Counting the levels of CaH²⁰⁺ under −8 at R = 1.5

An electron in ℝ³ has H = −½Δ − 20/r_A − 1/r_B in atomic units, with A and B fixed 1.5 apart. How many states, not counting spin, lie below E = −8?

Intervals for energies are rounded outwards (lower ends down, upper ends up). The percentage comes from the printed numbers.

The united atom, of charge 21, has n < 21/4 there, or 1 + 4 + 9 + 16 + 25 = 55 states. The classical phase space holds 46.6. None of this is a proof.

With ξ = (r_A+r_B)/1.5, η = (r_B−r_A)/1.5 and axial angular momentum ±m, 2r_Ar_B(H + 8) splits into
X = −∂(ξ²−1)∂ + m²/(ξ²−1) + 9(ξ²−1) − 31.5ξ and Y = −∂(1−η²)∂ + m²/(1−η²) + 9(1−η²) − 28.5η.
Its positive prefactor keeps the number of negative directions, so each pair of eigenvalues with αᵢ + βⱼ < 0 is one level under −8, whose united-atom name has l = j+m and n = i+l+1. On Laguerre and Legendre series X and Y are diagonal plus squares. Dropping all squares gives αᵢ ≥ 6(2i+m+1) − m²/4 − 53.8125 and βⱼ ≥ l(l+1) − 28.5. Keeping the squares among the first N and L coefficients raises these floors, and setting the other coefficients to zero gives ceilings. That brackets the number of levels at each m:
N | L | m=0 | m=1 | m=2 | m=3 | m=4 | m≥5 | states | time
0 | 0 | 0–41 | 0–31 | 0–20 | 0–15 | 0–10 | 0–4 | 0–201 | 1 ms
2 | 3 | 5–33 | 5–25 | 3–15 | 1–5 | 1 | 0 | 25–125 | 8 ms
3 | 5 | 9–26 | 6–15 | 6–8 | 3 | 1 | 0 | 41–80 | 10 ms
4 | 7 | 14–18 | 10–11 | 6 | 3 | 1 | 0 | 54–60 | 10 ms
5 | 9 | 15–16 | 10 | 6 | 3 | 1 | 0 | 55–56 | 10 ms
6 | 12 | 15 | 10 | 6 | 3 | 1 | 0 | 55 | 20 ms

Here are the eigenvalues, each certified to a unit in its last place, and the last β with which each α has a negative sum. All of them grow with m, so the first empty m ends the list.
m = 0: α = −32.8, −25.2, −14.0, 0.5, 17.6, 37.0, …; β = −19.6, −2.6, 11.7, 22.7, 29.9, 37.9, …. −32.8 pairs up to 29.9 (1sσ to 5gσ); −25.2 pairs up to 22.7 (2sσ to 5fσ); −14.0 pairs up to 11.7 (3sσ to 5dσ); 0.5 pairs up to −2.6 (4sσ, 5pσ); 17.6 pairs up to −19.6 (5sσ).
m = 1: α = −31.2, −20.8, −7.6, 8.3, 26.6, …; β = −10.3, 5.5, 18.5, 28.5, 37.7, …. −31.2 pairs up to 28.5 (2pπ to 5gπ); −20.8 pairs up to 18.5 (3pπ to 5fπ); −7.6 pairs up to 5.5 (4pπ, 5dπ); 8.3 pairs up to −10.3 (5pπ).
m = 2: α = −28.9, −16.4, −1.5, 15.8, …; β = −0.6, 14.1, 26.3, 37.1, …. −28.9 pairs up to 26.3 (3dδ to 5gδ); −16.4 pairs up to 14.1 (4dδ, 5fδ); −1.5 pairs up to −0.6 (5dδ).
m = 3: α = −26.2, −11.9, 4.6, …; β = 9.6, 23.6, 36.0, …. −26.2 pairs up to 23.6 (4fφ, 5gφ); −11.9 pairs up to 9.6 (5fφ).
m = 4: α = −23.1, −7.2, …; β = 20.7, 34.6, …. −23.1 pairs up to 20.7 (5gγ).
m = 5: α = −19.8, …; β = 32.8, …. No sum is negative.
That makes exactly 15 + 2×(10 + 6 + 3 + 1) = 55 states.

The last level in is 5sσ, in [−8.34, −8.33], and the first out is 6gσ, in [−6.45, −6.44]. Phase space was 15% too low.

At R = 0.75, X's last terms become 2.25(ξ²−1) − 15.75ξ, and Y's 2.25(1−η²) − 14.25η.
m = 0: α = −24.9, −17.5, −11.5, −3.3, 7.1, 19.4, …; β = −8.8, 1.6, 9.7, 15.5, 22.4, 32.0, …. −24.9 pairs up to 22.4 (1sσ to 5gσ); −17.5 pairs up to 15.5 (2sσ to 5fσ); −11.5 pairs up to 9.7 (3sσ to 5dσ); −3.3 pairs up to 1.6 (4sσ, 5pσ); 7.1 pairs up to −8.8 (5sσ).
m = 1: α = −24.7, −16.5, −8.5, 1.1, 12.6, …; β = −2.8, 6.7, 14.4, 22.3, 31.9, …. −24.7 pairs up to 22.3 (2pπ to 5gπ); −16.5 pairs up to 14.4 (3pπ to 5fπ); −8.5 pairs up to 6.7 (4pπ, 5dπ); 1.1 pairs up to −2.8 (5pπ).
m = 2: α = −24.2, −15.0, −5.5, 5.3, …; β = 3.7, 13.0, 21.8, 31.8, …. −24.2 pairs up to 21.8 (3dδ to 5gδ); −15.0 pairs up to 13.0 (4dδ, 5fδ); −5.5 pairs up to 3.7 (5dδ).
m = 3: α = −23.5, −13.3, −2.6, …; β = 11.3, 21.1, 31.5, …. −23.5 pairs up to 21.1 (4fφ, 5gφ); −13.3 pairs up to 11.3 (5fφ).
m = 4: α = −22.6, −11.5, …; β = 20.2, 31.2, …. −22.6 pairs up to 20.2 (5gγ).
m = 5: α = −21.5, …; β = 30.8, …. No sum is negative.
That makes exactly 15 + 2×(10 + 6 + 3 + 1) = 55 states.

At R = 3, X's last terms become 36(ξ²−1) − 63ξ, and Y's 36(1−η²) − 57η.
m = 0: α = −56.3, −38.6, −16.1, 10.2, 39.5, 71.7, …; β = −41.7, −12.4, 13.7, 36.0, 53.1, 60.9, …. −56.3 pairs up to 53.1 (1sσ to 5gσ); −38.6 pairs up to 36.0 (2sσ to 5fσ); −16.1 pairs up to 13.7 (3sσ to 5dσ); 10.2 pairs up to −12.4 (4sσ, 5pσ); 39.5 pairs up to −41.7 (5sσ).
m = 1: α = −48.9, −28.4, −3.9, 24.0, 54.9, …; β = −26.2, 1.5, 25.9, 46.1, 60.1, …. −48.9 pairs up to 46.1 (2pπ to 5gπ); −28.4 pairs up to 25.9 (3pπ to 5fπ); −3.9 pairs up to 1.5 (4pπ, 5dπ); 24.0 pairs up to −26.2 (5pπ).
m = 2: α = −41.0, −18.2, 8.2, 37.7, …; β = −10.5, 15.8, 38.4, 56.4, …. −41.0 pairs up to 38.4 (3dδ to 5gδ); −18.2 pairs up to 15.8 (4dδ, 5fδ); 8.2 pairs up to −10.5 (5dδ).
m = 3: α = −32.9, −7.9, 20.3, …; β = 5.5, 30.3, 51.3, …. −32.9 pairs up to 30.3 (4fφ, 5gφ); −7.9 pairs up to 5.5 (5fφ).
m = 4: α = −24.5, 2.4, …; β = 22.0, 45.3, …. −24.5 pairs up to 22.0 (5gγ).
m = 5: α = −15.8, …; β = 38.9, …. No sum is negative.
That makes exactly 15 + 2×(10 + 6 + 3 + 1) = 55 states.